Cutting a 12-site piece of the triangular lattice into fragments: lower bounds in the Hubbard model

The sites, with one orbital each, lie on a triangular grid:

       1
 2   3   4       5
   6       7   8   9
    10  11
      12

The 16 nearest-neighbour bonds are 2–3–4, 7–8–9, 10–11–12, 1–3, 1–4, 2–6, 3–6, 4–7, 5–8, 5–9, 6–10, 7–11 and 10–12. The Hamiltonian is H = −t Σ hᵢⱼ + U Σ nᵢ↑nᵢ↓, where hᵢⱼ = Σσ (c†ᵢσ cⱼσ + h.c.) hops along a bond. Here t = 1 and U = 4, so energies are in units of t.

We bound E₀, the lowest energy of this finite lattice model with 10 electrons, using interacting pieces of at most six sites.

Bounds are rounded outwards (lower ones down, upper ones up, after a tiny safety margin that can shift even round values), unless marked “about”. Gaps and percentages come from the printed numbers.

From above, the best determinant found, which breaks spin symmetry with |n↑ − n↓| up to 0.68, gives −9.523 and a Lanczos vector of spin 0 over 627,264 determinants gives E₀ ≤ −11.526, with a hopping energy of −15.4. For a lower bound, put xᵢ = nᵢ − 1 and qᵢ = xᵢ²/2. Since Σxᵢ = −2, the on-site terms equal 4Σqᵢ − 4, and any multiple μ(Σxᵢ + 2) can be subtracted. If H is cut into pieces, E₀ is at least the sum of their lowest eigenvalues, each taken over all electron numbers N and spins S (Anderson's bound).

Start with the bonds. Each term is shared equally among those of the 16 pieces that contain it. Here μ = −3, which leaves a constant of 2. Like pieces share a row.

piece | how many | N, S | energy ≥
−h₁₃ + 2q₁ + q₃ + (3/2)x₁ + (3/4)x₃ | 2 | 2, 0 | −1.450
−h₁₄ + 2q₁ + (4/3)q₄ + (3/2)x₁ + x₄ | 6 | 1, 1/2 | −1.421
−h₃₄ + q₃ + (4/3)q₄ + (3/4)x₃ + x₄ | 2 | 2, 0 | −1.509
−h₄₇ + (4/3)(q₄ + q₇) + x₄ + x₇ | 5 | 2, 0 | −1.442
−h₅₉ + 2(q₅ + q₉) + (3/2)(x₅ + x₉) | 1 | 1, 1/2 | −1.501

So E₀ ≥ 2 − 2×1.450 − 6×1.421 − 2×1.509 − 5×1.442 − 1.501 = −21.155. The pieces' ground states disagree: ⟨q₁⟩ is 0.179 in {1, 3} but 0.271 in {1, 4} (the symmetry-averaged trial state has 0.146). Moving a little of a term to the piece where it contributes the higher energy raises the sum.

The next table tunes the shares, then adds a free-electron piece that spans the whole graph (its minimum is −Σ|one-electron levels|), and then lets overlapping pieces trade terms Sᵢ·Sⱼ, xᵢxⱼ and longer hops that cancel in the sum. Each entry has its own tuned μ. A piece that lies inside a larger one is dropped.

pieces | how many | sites in each | equal | tuned | free piece | trades | gap/hopping energy | seconds
bonds | 16 | 2 | −20.975 | −20.772 | −15.512 | −15.512 | 26% | 1.4
stars (a site and its neighbours) | 7 | 4–5 | −13.511 | −12.342 | −12.342 | −12.255 | 4.7% | 2.8
connected triples | 21 | 3 | −16.751 | −14.242 | −13.633 | −13.402 | 12% | 4.5
connected sets of four | 31 | 4 | −16.228 | −12.415 | −12.415 | −12.309 | 5.1% | 18
bonds with all their neighbours | 7 | 5–6 | −13.268 | −11.954 | −11.954 | −11.799 | 1.8% | 34

For the bonds with all their neighbours, the three steps remove 75%, 0% and 9% of the equal shares' gap. Without the free piece, the tuned bonds do worse than simply dropping U, which gives about −17.58.

Here is a whole certificate on the bonds with all their neighbours, with the shares from the column “tuned” rounded. Here μ = −0.32, which leaves a constant of −3.36. A piece's slack is its mean in the trial state less its bound.

piece | copies | N, S | energy ≥ | slack
−0.93h₁₃ − 0.98h₁₄ − 0.51h₂₃ − 0.1h₂₆ − 0.94h₃₄ − 0.31h₃₆ − 0.49h₄₇ + 3.82q₁ + 1.02q₂ + 3.16q₃ + 3.81q₄ + 0.27q₆ + 0.08q₇ + 0.32x₁ + 0.15x₂ + 0.38x₃ + 0.34x₄ − 0.07x₆ + 0.08x₇ | 1 | 6, 0 | −2.307 | 0.101
−0.07(h₁₃ + h₃₆) − 0.02h₁₄ − 0.1h₂₃ − 0.11h₂₆ − 0.06h₃₄ − 0.05h₆,₁₀ + 0.18q₁ + 0.45q₂ + 0.37q₃ + 0.08q₄ + 0.36q₆ + 0.09x₂ + 0.05(x₃ + x₆) − 0.01x₄ + 0.01x₁₀ | 1 | 5, 1/2 | −0.272 | 0.021
0.01q₄ | 1 | 1, 1/2 | −0.001 | 0.003
−0.39h₂₃ − 0.79h₂₆ − 0.62h₃₆ − 0.95h₆,₁₀ − 0.66h₁₀,₁₁ − 0.76h₁₀,₁₂ − 0.46h₁₁,₁₂ + 2.53q₂ + 0.47q₃ + 3.37(q₆ + q₁₀) + 1.14q₁₁ + 2.52q₁₂ + 0.08x₂ − 0.11x₃ + 0.34x₆ + 0.44x₁₀ − 0.06x₁₁ + 0.17x₁₂ | 1 | 5, 1/2 | −2.414 | 0.102
−0.27h₄₇ − (h₅₈ + h₅₉ + h₈₉) − 0.73h₇₈ − 0.36h₇,₁₁ + 0.06q₄ + 4(q₅ + q₉) + 2.16q₇ + 3.88q₈ + 0.3q₁₁ − 0.02x₄ + 0.32(x₅ + x₉) + 0.13x₇ + 0.29x₈ + 0.01x₁₁ | 1 | 5, 1/2 | −2.313 | 0.087
−0.24(h₄₇ + h₁₀,₁₂) − 0.27h₇₈ − 0.64h₇,₁₁ − 0.34h₁₀,₁₁ − 0.54h₁₁,₁₂ + 0.04q₄ + 1.76q₇ + 0.12q₈ + 0.63q₁₀ + 2.55q₁₁ + 1.47q₁₂ + 0.01x₄ + 0.11x₇ + 0.03x₈ − 0.13x₁₀ + 0.37x₁₁ + 0.15x₁₂ | 1 | 6, 1 | −1.309 | 0.133
0.01(q₁₁ + q₁₂) | 1 | 2, 0 or 2, 1 | −0.001 | 0.004

So E₀ ≥ −3.36 − 2.307 − 0.272 − 0.001 − 2.414 − 2.313 − 1.309 − 0.001 = −11.977. The slacks add up to 0.451, which is this certificate's gap, and 29% of that lies in the piece on {4, 7, 8, 10, 11, 12}. The best entry in the table of all the cuts gives −11.799 ≤ E₀ ≤ −11.526.